A sum of squares for an Anderson impurity model on an open chain of four sites

The operator cᵢσ removes an electron of spin σ, with nᵢσ = c†ᵢσcᵢσ and nᵢ = nᵢ↑ + nᵢ↓. Summing over both spins, over all sites and over the bonds 1–2, 2–3, 3–4, H = −Σ t(c†ᵢσcⱼσ + h.c.) + Σ U nᵢ↑nᵢ↓ + Σ ε nᵢ. There are N particles. Enclose the lowest eigenvalue E₀ for
  t = 1 on 2–3 and 2 elsewhere; U = 2 on site 2 and 0 elsewhere; ε = −1 on site 2 and 0 elsewhere; N = 4

Bounds are rounded outwards (lower ones down, upper ones up). Unless stated otherwise, percentages come from the rounded numbers as printed.

The aim is to write the energy as a constant plus squares A†A, whose means cannot be negative. H is unchanged by complex conjugation and ↑ ↔ ↓. Average the ground state over the group that these generate, and write ≃ between operators that then have equal means. Then H ≃ −2n₂↑ − 8c†₁↑c₂↑ − 4c†₂↑c₃↑ − 8c†₃↑c₄↑ + 2n₂↑n₂↓. Take
  A₁ = 5c₁↑ − 4c₂↑ + 9c₃↑ − 9c₄↑ − n₂↓c₂↑
    A₁†A₁ = 25n₁↑ + 16n₂↑ + 81n₃↑ + 81n₄↑ + 9n₂↑n₂↓ − (20c†₁↑c₂↑ − 45c†₁↑c₃↑ + 45c†₁↑c₄↑ + 36c†₂↑c₃↑ − 36c†₂↑c₄↑ + 81c†₃↑c₄↑ + 5n₂↓c†₁↑c₂↑ + 9n₂↓c†₂↑c₃↑ − 9n₂↓c†₂↑c₄↑ + h.c.) ≃ 25n₁↑ + 16n₂↑ + 81n₃↑ + 81n₄↑ − 40c†₁↑c₂↑ + 90c†₁↑c₃↑ − 90c†₁↑c₄↑ − 72c†₂↑c₃↑ + 72c†₂↑c₄↑ − 162c†₃↑c₄↑ + 9n₂↑n₂↓ − 10n₂↑c†₁↓c₂↓ − 18n₂↑c†₂↓c₃↓ + 18n₂↑c†₂↓c₄↓
  A₂ = 5c†₁↑ + 5c†₂↑ + c†₃↑ − c†₄↑ − n₂↓c†₂↑
    A₂†A₂ = 52 − 25n₁↑ − 25n₂↑ − 9n₂↓ − n₃↑ − n₄↑ + 9n₂↑n₂↓ − (25c†₁↑c₂↑ + 5c†₁↑c₃↑ − 5c†₁↑c₄↑ + 5c†₂↑c₃↑ − 5c†₂↑c₄↑ − c†₃↑c₄↑ − 5n₂↓c†₁↑c₂↑ − n₂↓c†₂↑c₃↑ + n₂↓c†₂↑c₄↑ + h.c.) ≃ 52 − 25n₁↑ − 34n₂↑ − n₃↑ − n₄↑ − 50c†₁↑c₂↑ − 10c†₁↑c₃↑ + 10c†₁↑c₄↑ − 10c†₂↑c₃↑ + 10c†₂↑c₄↑ + 2c†₃↑c₄↑ + 9n₂↑n₂↓ + 10n₂↑c†₁↓c₂↓ + 2n₂↑c†₂↓c₃↓ − 2n₂↑c†₂↓c₄↓
  A₃ = c†₂↑ + 3c†₃↑ + 3c†₄↑
    A₃†A₃ = 19 − n₂↑ − 9n₃↑ − 9n₄↑ − (3c†₂↑c₃↑ + 3c†₂↑c₄↑ + 9c†₃↑c₄↑ + h.c.) ≃ 19 − n₂↑ − 9n₃↑ − 9n₄↑ − 6c†₂↑c₃↑ − 6c†₂↑c₄↑ − 18c†₃↑c₄↑
  A₄ = 4 − 4n₁↑ − 6c†₂↑c₁↑ + 3n₂↑n₂↓
    A₄†A₄ = 16 + 20n₁↑ − 36n₁↑n₂↑ + 33n₂↑n₂↓ − 24n₁↑n₂↑n₂↓ − (24c†₁↑c₂↑ + 18n₂↓c†₁↑c₂↑ + h.c.) ≃ 16 + 20n₁↑ − 48c†₁↑c₂↑ − 36n₁↑n₂↑ + 33n₂↑n₂↓ − 36n₂↑c†₁↓c₂↓ − 24n₁↑n₂↑n₂↓
  (Σn − 4) ≃ −4 + 2n₁↑ + 2n₂↑ + 2n₃↑ + 2n₄↑, whose mean is 0
Let W = A₁†A₁ + 9A₂†A₂ + 26A₃†A₃ + 2A₄†A₄ + 81(Σn − 4), and compare it with the energy term by term:
operator | coefficient in W | in 80H
c†₁↑c₂↑ | −40 + 9·(−50) + 2·(−48) = −586 | −640
c†₂↑c₃↑ | −72 + 9·(−10) + 26·(−6) = −318 | −320
c†₃↑c₄↑ | −162 + 9·2 + 26·(−18) = −612 | −640
n₂↑n₂↓ | 9 + 9·9 + 2·33 = 156 | 160
n₂↑ | 16 + 9·(−34) + 26·(−1) + 81·2 = −154 | −160
n₁↑ | 25 + 9·(−25) + 2·20 + 81·2 = 2 | 0
c†₁↑c₃↑ | 90 + 9·(−10) = 0 | 0
c†₁↑c₄↑ | −90 + 9·10 = 0 | 0
n₂↑c†₁↓c₂↓ | −10 + 9·10 + 2·(−36) = 8 | 0
c†₂↑c₄↑ | 72 + 9·10 + 26·(−6) = 6 | 0
n₃↑ | 81 + 9·(−1) + 26·(−9) + 81·2 = 0 | 0
n₂↑c†₂↓c₃↓ | −18 + 9·2 = 0 | 0
n₄↑ | 81 + 9·(−1) + 26·(−9) + 81·2 = 0 | 0
n₂↑c†₂↓c₄↓ | 18 + 9·(−2) = 0 | 0
n₁↑n₂↑n₂↓ | 2·(−24) = −48 | 0
n₁↑n₂↑ | 2·(−36) = −72 | 0
1 | 9·52 + 26·19 + 2·16 + 81·(−4) = 670 | 0
So 80H ≃ W − 670 − 2n₁↑ − 6n₂↑ − 54c†₁↑c₂↑ − 2c†₂↑c₃↑ − 6c†₂↑c₄↑ − 28c†₃↑c₄↑ + 72n₁↑n₂↑ + 4n₂↑n₂↓ − 8n₂↑c†₁↓c₂↓ + 48n₁↑n₂↑n₂↓. As ⟨W⟩ ≥ 0 and products of n's have means in [0, 1] and the other terms in [−½, ½], E₀ ≥ (−670 − 2 − 6 − 27 − 1 − 3 − 14 − 4)/80 = −9.0875.

For an upper bound, fill the orthogonal orbitals (0, 1, 4, 4) and (4, 4, 0, −1) with both spins. Then γᵢⱼ = ⟨c†ᵢcⱼ⟩ for one spin is the sum of vᵢvⱼ/|v|² over the orbitals v, so γ₁₁ = γ₃₃ = γ₁₂ = γ₃₄ = 16/33, γ₂₂ = γ₄₄ = 17/33, γ₂₃ = 4/33. By Wick's theorem, ⟨nᵢnⱼ⟩ = γᵢᵢγⱼⱼ − γᵢⱼ², without the last term for opposite spins, so ⟨n₂↑n₂↓⟩ = 289/1089. This gives −16·(16/33) − 4·(4/33) = −272/33 from the hopping, 2·(289/1089) = 578/1089 from the interaction and −2·(17/33) = −34/33 from the site terms. So ⟨H⟩ = −9520/1089 ≤ −8.7419.

Hence −9.0875 ≤ E₀ ≤ −8.7419, a gap of 4.2% of the energy that the trial state gains by hopping (8.242). Numerically (uncertified) E₀ ≈ −8.7751, so the lower bound has 90% of the slack. Of the unrounded lower bound's slack in the ground state, in shares rounded to add up, the squares in turn hold 17%, 18%, 5%, 6%, and the leftover terms 54%.